Bound states of a network with four attractive vertices and two leads

The wires are AD, BC, EF of length 1; BD of length 2; AB, CH, DE, EH, FG of length 3. Half-infinite leads start at E (two of them). A continuous ψ has the energy ∫ψ′² + Σαψ(vertex)², with α = −1 at C, F, G and H; α = 2 at A, B, D and E. Count the levels λ = −κ² below the continuum, and bound them.

Bounds on λ and κ are rounded outwards (lower ones down, upper ones up), and for the supersolution κ coth κℓ is rounded down and κ/sinh κℓ up. Percentages and factors come from the printed bounds, and are rounded up.

For given vertex values, named after the vertices, the least energy is approached with ψ linear on the wires and nearly constant on the leads:

10A²/3 + 23B²/6 + C²/3 + 23D²/6 + 11E²/3 + F²/3 − 2G²/3 − H²/3 − 2AB/3 − 2AD − 2BC − BD − 2CH/3 − 2DE/3 − 2EF − 2EH/3 − 2FG/3
= −(2/3)(G + F/2)² + (1/2)(F − 2E)² + (10/3)(A − B/10 − 3D/10)² + (19/5)(B − 5C/19 − 3D/19)² + (4/57)(C − 9D/4 − 19H/4)² + (37/12)(D − 4E/37 − 9H/37)² + (181/111)(E − 46H/181)² − (399/181)H².

With two negative squares, there are exactly two negative levels.

Cutting every wire at its midpoint lowers all levels, and forcing ψ = 0 at a vertex's neighbours raises the lowest. Either way, each attractive vertex is left at the centre of a star, whose κ solves one equation.

vertex | cut star | pinned star
C, F | κ[tanh(κ/2) + tanh(3κ/2)] = 1, κ ≤ 0.816 | unbound: Σ1/ℓ = 4/3 ≥ 1
G | κ[tanh(3κ/2)] = 1, κ ≤ 1.082 | κ[coth(3κ)] = 1, κ ≥ 0.994
H | κ[2 tanh(3κ/2)] = 1, κ ≤ 0.661 | κ[2 coth(3κ)] = 1, κ ≥ 0.429

So −1.18 ≤ λ₁ ≤ −0.988.

For given vertex values, the least energy plus κ²∫ψ² is a quadratic form. Its matrix Q has the diagonal α + κ×(leads) + Σκ coth κℓ and the off-diagonals −κ/sinh κℓ. At κ = 1.01, (κ coth κℓ, κ/sinh κℓ) is (1.318, 0.849) for ℓ = 1; (1.046, 0.273) for ℓ = 2; (1.014, 0.098) for ℓ = 3. Rounded down and applied to (1, 1, 1, 1, 1, 3, 21, 1), Q gives

A: 4.332×1 − 0.098×1 − 0.849×1 = 3.385
B: 5.378×1 − 0.098×1 − 0.849×1 − 0.273×1 = 4.158
C: 1.332×1 − 0.849×1 − 0.098×1 = 0.385
D: 5.378×1 − 0.849×1 − 0.273×1 − 0.098×1 = 4.158
E: 7.366×1 − 0.098×(1 + 1) − 0.849×3 = 4.623
F: 1.332×3 − 0.849×1 − 0.098×21 = 1.089
G: 0.014×21 − 0.098×3 = 0
H: 1.028×1 − 0.098×(1 + 1) = 0.832

Such a positive vector with no negative row (a supersolution) makes Q positive semidefinite, so λ₁ ≥ −1.0201. In general Q has one negative pivot for each level below −κ². Take the pivots from A to H.

At κ = 1.004 they are 4.32, 5.36, 1.19, 5.18, 7.34, 1.23, 0.00087, 1.01, and at 1.003 the negative one is G's −0.00015, so −1.0081 ≤ λ₁ ≤ −1.0060.
At κ = 0.519 they are 3.66, 4.31, 0.443, 3.99, 5.25, 0.481, −0.542, 0.0022, and at 0.518 the negative ones are G's −0.54 and H's −7.8×10⁻⁵, so −0.2694 ≤ λ₂ ≤ −0.2683.

Against those upper bounds, κ² of the deepest cut stars overstates the binding energies by at most 17% and a factor of 2.5, and the supersolution, with κ set just above the numerical ground state's, overstates the first by at most 1.5%.